Temple's bound for an excited level of an electron and 8 charges in a centred pentagonal bipyramid

Centre 1 (charge 2) is at (0,0,0); centres 2–6 (charge −0.25) are at height z = 0, 3 from the z axis, at azimuths 0°, 72°, …, 288°; centre 7 (charge −0.25) is at (0,0,3); centre 8 (charge −0.25) is at (0,0,−3). They are held fixed. An electron in ℝ³, at distances r₁, …, r₈ from them, has H = −½Δ − 2/r₁ + 0.25/r₂ + … + 0.25/r₈ in atomic units. We enclose the lowest level E that transforms like z under D₅h, about the centroid, from a trial function's mean ⟨H⟩ and variance σ².

Bounds are rounded outwards (lower ones down, upper ones up), and gaps come from the printed numbers. Each basis's ⟨H⟩ and Eckart's numerator are rounded up, and ρ and Eckart's denominator down.

The point group D₅h makes the sites within {2–6} and {7,8} equivalent. The distances, which the sums use unrounded, are
site | to 1 | to 2 | to 3 | to 4 | to 5 | to 6 | to 7 | to 8 | others' charge/distance, summed
1 | 0 | 3 | 3 | 3 | 3 | 3 | 3 | 3 | −0.583
2 | 3 | 0 | 3.53 | 5.71 | 5.71 | 3.53 | 4.24 | 4.24 | 0.319
7 | 3 | 4.24 | 4.24 | 4.24 | 4.24 | 4.24 | 0 | 6 | 0.330

All trial functions below have E's symmetry. If ρ is at most the next level of that symmetry, then ⟨(H−E)(H−ρ)⟩ ≥ 0, so E ≥ ⟨H⟩ − σ²/(ρ − ⟨H⟩) once ⟨H⟩ < ρ. Birman–Schwinger with N Sturmian shells on each of the 8 sites and a bounded tail certifies these floors under the first three such levels:
N | lowest | second | third | time
2 | −0.346 | −0.223 | −0.223 | 9 ms
4 | −0.163 | −0.0801 | −0.0801 | 40 ms
6 | −0.101 | −0.0409 | −0.0409 | 40 ms
8 | −0.0701 | −0.0247 | −0.0247 | 80 ms
12 | −0.0417 | −0.0119 | −0.0119 | 0.6 s
16 | −0.02894 | −0.007902 | −0.006922 | 4.8 s
So take ρ = −0.00791.

Now give each site Gaussians with exponents 0.001×2.5ʲ, j = 0–32 for s, 0–16 for p, 0–7 for d and 2–5 for f, and keep their combinations of that symmetry; the interval integrals take 15 s. Temple uses the Ritz vector, and Lehmann's bound is Temple's maximized over the basis, which grows in j or in angular momentum, whichever gives the smaller σ². The split is the percentage of σ² within 0.4 of a site, from 0.4 to 4, and beyond 4 (uncertified).
basis | size | ⟨H⟩ | σ² ≤ | split | Temple | Lehmann | its gap/(−E)
s, j≤4 | 5 | −0.008311 | 0.000236 | 16/83/1 | −0.59684 | −0.40209 | 3590%
s, j≤7 | 8 | −0.008409 | 0.000296 | 8/91/1 | −0.60160 | −0.31995 | 2840%
s, j≤11 | 12 | −0.008411 | 0.000293 | 4/95/1 | −0.59325 | −0.29927 | 2652%
sp, j≤11 | 48 | −0.01096 | 5.99×10⁻⁵ | 94/6/<1 | −0.0306 | −0.0232 | 112%
sp, j≤16 | 68 | −0.01096 | 7.21×10⁻⁶ | 51/48/1 | −0.0134 | −0.0130 | 19%
sp, j≤21 | 73 | −0.01096 | 4.17×10⁻⁶ | 13/86/1 | −0.0124 | −0.0122 | 11%
spd, j≤21 | 89 | −0.010969 | 1.68×10⁻⁶ | 28/69/3 | −0.01152 | −0.01149 | 4.7%
spd, j≤26 | 94 | −0.010969 | 1.40×10⁻⁶ | 9/87/4 | −0.01143 | −0.01140 | 3.9%
spd, j≤32 | 100 | −0.010969 | 1.36×10⁻⁶ | 7/89/4 | −0.01142 | −0.01139 | 3.8%
spdf, j≤32 | 116 | −0.010969 | 1.36×10⁻⁶ | 6/91/3 | −0.01142 | −0.01138 | 3.7%
In the last row Temple's bound is 1.36×10⁻⁶/0.00306 ≈ 0.00044 under ⟨H⟩, and beats the Sturmian floor −0.02894.

Raising the top exponent from 24 to 2328 divides σ² by 8.3 and lifts Temple's bound by 0.017, while the unrounded ⟨H⟩ moves by 1×10⁻⁷. In the row s, j≤11, Lehmann's vector cuts Temple's error, measured from −0.010969, 2.0-fold although only 74% of it is the wanted state; 16% is the last row's second Ritz state, at −0.00447.

Leaving out some of the 116 functions moves the two unrounded bounds as follows:
left out | ⟨H⟩ rises by | Lehmann falls by
j>11 | 1.1×10⁻⁷ | 0.011
exponents up to 0.0025 | 5.0×10⁻⁵ | 0.00023
p | 0.0015 | 0.18
d | 5.1×10⁻⁷ | 0.00065
f | 1.9×10⁻⁸ | 1.1×10⁻⁵
those on {1} | 0.0012 | 0.17
those on {2–6} | 6.5×10⁻⁶ | 0.0053
those on {7,8} | 0.00011 | 0.068

The second level's floor from N = 12, −0.0119, is under E itself and can't serve as ρ. Lehmann's method can't use the third floor, −0.00693, as the second Ritz value, −0.004468, isn't clearly under it. By Eckart's inequality, at most (⟨H⟩ − E)/(ρ − E) ≤ 0.00042/0.00347 ≤ 0.13 of the last Ritz vector's squared norm lies outside the true state. Altogether −0.01138 ≤ E ≤ −0.010969.